Bounds from concavity in the extended Hubbard model on the dimerized chain at n = 1

Spin-½ electrons move on an infinite one-dimensional lattice with sites A and B in each cell. Each cell's bonds, with the far end's cell offset in brackets, are of two types:
  α (strong): A–B, with t = 1, V = 1
  β (weak): B–A(1), with t = 0.3, V = 0.3
Each site has two bonds.

  H = Σ_bonds [−t T_ij + V q_i q_j] + Σ_sites (U/2) q_i²,

with T_ij = Σ_σ (c†_iσ c_jσ + h.c.) and q_i = n_i − 1. Here U = 4. There is n = 1 electron per site, and e is the ground-state energy per site. Let x = 0.3 be the hopping on the β bonds. What do energy bounds at other values of x prove about w = ⟨∂H/∂x⟩ per site, in any ground state at x = 0.3?

Bounds on e and w are rounded outwards (lower ones down, upper ones up). Gaps come from the printed numbers.

Here w = −0.5⟨T_ij on β bonds⟩, averaged over equivalent terms. The ground state at x = 0.3 is a trial state at any other x, so e(x) ≤ e(0.3) + (x − 0.3)w. A lower bound at a larger x therefore limits w from below, and one at a smaller x from above.

Lower bounds come from Anderson's argument. In a symmetry-averaged state equivalent terms have equal means, so one cell of H has the same mean as any cluster operator h with the same total coefficient for each type of term. That mean is at least the lowest level of h over all particle numbers. All sites are equivalent. The coefficients are optimized on the sites A0 B0 A1 B1, and then on A0 B0 A1 B1 A2 B2 A3 B3, there with T_ij and S_i·S_j allowed on further pairs (S_i the spin at i), in 11 s a point. Sites are named by position, so B1 is site B of cell 1. Upper bounds are from matrix-product states of bond dimension up to 56. The gap between the two is given relative to the energy that the upper bound gains over uncorrelated sites, filled at random so as to minimize just the on-site terms. These have energy 0.

At x = 0.3, with sites numbered from 1 as listed, the coefficients on four sites round to
  h = −(T_12 + T_34)/2 − 0.3 T_23 + 0.67(q_1² + q_4²)/2 + 3.33(q_2² + q_3²)/2 + (q_1 q_2 + q_3 q_4)/2 + 0.3 q_2 q_3.
With 0, 1, 2, … electrons the lowest levels are about 5.30, 2.41, 0.23, −0.46, −1.041, −0.46, 0.23, 2.41, 5.30. The proved minimum gives e ≥ −1.0412/2 = −0.5206.

At x = 0.6, the coefficients on four sites round to
  h = −(T_12 + T_34)/2 − 0.6 T_23 + 0.58(q_1² + q_4²)/2 + 3.42(q_2² + q_3²)/2 + (q_1 q_2 + q_3 q_4)/2 + 0.3 q_2 q_3.
The levels are about 5.30, 2.09, −0.13, −0.72, −1.174, −0.72, −0.13, 2.09, 5.30. The proved minimum gives e ≥ −1.1744/2 = −0.5872.

The table's other lower bounds, including all those on 8 sites, come from separate certificates that are not shown. Unless stated otherwise, what follows uses the better lower bound in each row.
x | lower bound, 4 sites | lower bound, 8 sites | upper bound | gap
0 | −0.5005 | −0.5003 | – | –
0.075 | −0.5017 | −0.5010 | – | –
0.15 | −0.5054 | −0.5030 | −0.5029 | 0.020%
0.225 | −0.5117 | −0.5065 | – | –
0.3 | −0.5206 | −0.5115 | −0.5113 | 0.039%
0.45 | −0.5473 | −0.5262 | – | –
0.6 | −0.5872 | −0.5481 | −0.5469 | 0.22%
0.9 | −0.7107 | −0.6232 | – | –
1.2 | −0.8865 | −0.7712 | – | –

The chords from x = 0.3 are:
  to 0: w ≤ (−0.5113 + 0.5003)/0.3 ≤ −0.036
  to 0.075: w ≤ (−0.5113 + 0.5010)/0.225 ≤ −0.045
  to 0.15: w ≤ (−0.5113 + 0.5030)/0.15 ≤ −0.055
  to 0.225: w ≤ (−0.5113 + 0.5065)/0.075 ≤ −0.064
  to 0.45: w ≥ (−0.5262 + 0.5113)/0.15 ≥ −0.100
  to 0.6: w ≥ (−0.5481 + 0.5113)/0.3 ≥ −0.123
  to 0.9: w ≥ (−0.6232 + 0.5113)/0.6 ≥ −0.187
  to 1.2: w ≥ (−0.7712 + 0.5113)/0.9 ≥ −0.289
So −0.100 ≤ w ≤ −0.064, from x = 0.45 and 0.225. The trial state has −0.075 (uncertified). With four sites the range is −0.240 to −0.042.

At x = 0.15 the best chords go to 0.225 and 0.075: w ≥ (−0.5065 + 0.5029)/0.075 ≥ −0.048 and w ≤ (−0.5029 + 0.5010)/0.075 ≤ −0.025, against −0.037 in the trial state.
At x = 0.6 the best chords go to 0.9 and 0.45: w ≥ (−0.6232 + 0.5469)/0.3 ≥ −0.255 and w ≤ (−0.5469 + 0.5262)/0.15 ≤ −0.138, against −0.166 in the trial state.
Thus w falls by at least 0.09 from x = 0.15 to 0.6. Concavity also fills in the table: e(0.375) is at least the average of −0.5115 and −0.5262, so at least −0.5189, and at most −0.5113 + 0.075 × (−0.064) ≤ −0.5161.